The saturation field of the spin-1 Ising–Heisenberg chain of linked triangles with single-ion anisotropy

Each cell n ∈ ℤ has spins aₙ, bₙ and cₙ of length 1 (ħ = 1), and

H = H₀ − h Sᶻ_total, with H₀ = Σₙ [aᶻₙbᶻₙ + bᶻₙcᶻₙ + aᶻₙcᶻₙ − 0.5 cₙ·aₙ₊₁ − 0.25 [(aᶻₙ)² + (bᶻₙ)² + (cᶻₙ)²]].

Bracket h_sat, the least h at which the polarized state is a ground state.

Bounds and percentage ranges are rounded outwards (lower ends down, upper ends up), sometimes with a tiny safety margin. Excesses come from the printed numbers.

The polarized state has ⟨H₀⟩ = 3 × 1 − 0.5 × 1 − 3 × 0.25 × 1 = 1.75 per cell. A magnon (one spin lowered by a step) of momentum k costs an eigenvalue of h + T, where the Hermitian matrix T has

T_aa = −1.25, T_bb = −1.75, T_cc = −1.25, T_ab = 0, T_ac = −0.5 e^(−ik), T_bc = 0.

At every k, det(h + T) = (h − 0.75)(h − 1.75)². The largest root in h is the same at every k (a flat band). Below it a magnon lowers the energy, so h_sat ≥ h₁ = 1.75.

For each spin let ν = s − Sᶻ and β = S⁺/√(2s). Then, summing the quadratic form over sites, H = const + β†(h + T)β + V, with

V = Σₙ [ν(aₙ)ν(bₙ) + ν(bₙ)ν(cₙ) + ν(aₙ)ν(cₙ) − 0.5 ν(cₙ)ν(aₙ₊₁) + (h − 1.75) ν(aₙ)(ν(aₙ) − 1)/2 + (h − 2.25) ν(bₙ)(ν(bₙ) − 1)/2 + (h − 1.75) ν(cₙ)(ν(cₙ) − 1)/2].

At h = 1.75, with |A|² = A†A, β†(h + T)β = Σₙ [(1/4) |c⁺ₙ − a⁺ₙ₊₁|²]. Magnons attract through ν(cₙ)ν(aₙ₊₁) and ν(bₙ)(ν(bₙ) − 1), so h₁ might not suffice.

N magnons that change H₀ by E prove h_sat ≥ −E/N. A site named twice is lowered twice. On Bloch sums of the magnon pairs a₁a₁, a₁b₁, a₁c₁ and b₁b₁ with momentum 0, H₀ changes by [[−3, 0, 0, 0], [0, −2, 0, 0], [0, 0, −1.5, 0], [0, 0, 0, −4]], with lowest level at most −3.9999, so h_sat ≥ 1.9999, above h₁. Each row below limits the span from the first magnon to the last, in sites ordered a₁, b₁, c₁, a₂, …, which cramps the larger N.

N | greatest span | states | momentum | mean span | h_sat ≥ | above h₁?
2 | 48 | 147 | 0 | 0.0 | 1.99999 | yes
3 | 24 | 972 | 0 | 12.2 | 1.91666 | yes
4 | 12 | 1290 | 0 | 5.2 | 1.99999 | yes
5 | 8 | 1134 | 0 | 6.2 | 1.94999 | yes
6 | 6 | 648 | 0 | 5.8 | 1.99999 | yes

The two magnons favour b₁b₁ (100%).

From above, H is the sum of the translates of

K = aᶻ₁bᶻ₁ + bᶻ₁cᶻ₁ + aᶻ₁cᶻ₁ − (1/2) c₁·a₂ − (1/8) [(aᶻ₁)² + (aᶻ₂)²] − (1/4) [(bᶻ₁)² + (cᶻ₁)²] − h[(1/2) (aᶻ₁ + aᶻ₂) + bᶻ₁ + cᶻ₁],

whose polarized state lies below all its states with 1, 2, 3 and 4 magnons beyond h ≈ 3.750, 4.00000, 2.363 and 1.645 respectively (no larger number needs more than the highest of these), so h_sat ≤ 4.00001. Adding to K the best terms that cancel between translates gives 2.00001.

So 1.99999 ≤ h_sat ≤ 2.00001, which exceeds h₁ by 14.2 to 14.3%. The lower bound comes from the row with N = 2 and greatest span 48, and the upper from K with the best terms added, by separate certificates that are not printed.

With coupling g on (aᶻₙ)² + (bᶻₙ)² + (cᶻₙ)², and 2, 3 and 4 magnons kept within spans of only 32, 16 and 10 sites, which can understate or hide their binding:

g | h₁ | reached at | from 2 to 4 magnons | best upper bound on a₁…c₂
−0.125 | 1.875 | every k | 1.9999 (N = 2) | 2.0001
−0.375 | 1.625 | every k | 1.9999 (N = 2) | 2.0001
−0.5 | 1.5 | every k | 1.9999 (N = 2) | 2.0001
−0.75 | 1.25 | every k | 1.9999 (N = 2) | 2.0001
−1 | 1 | every k | 1.9999 (N = 2) | 2.0001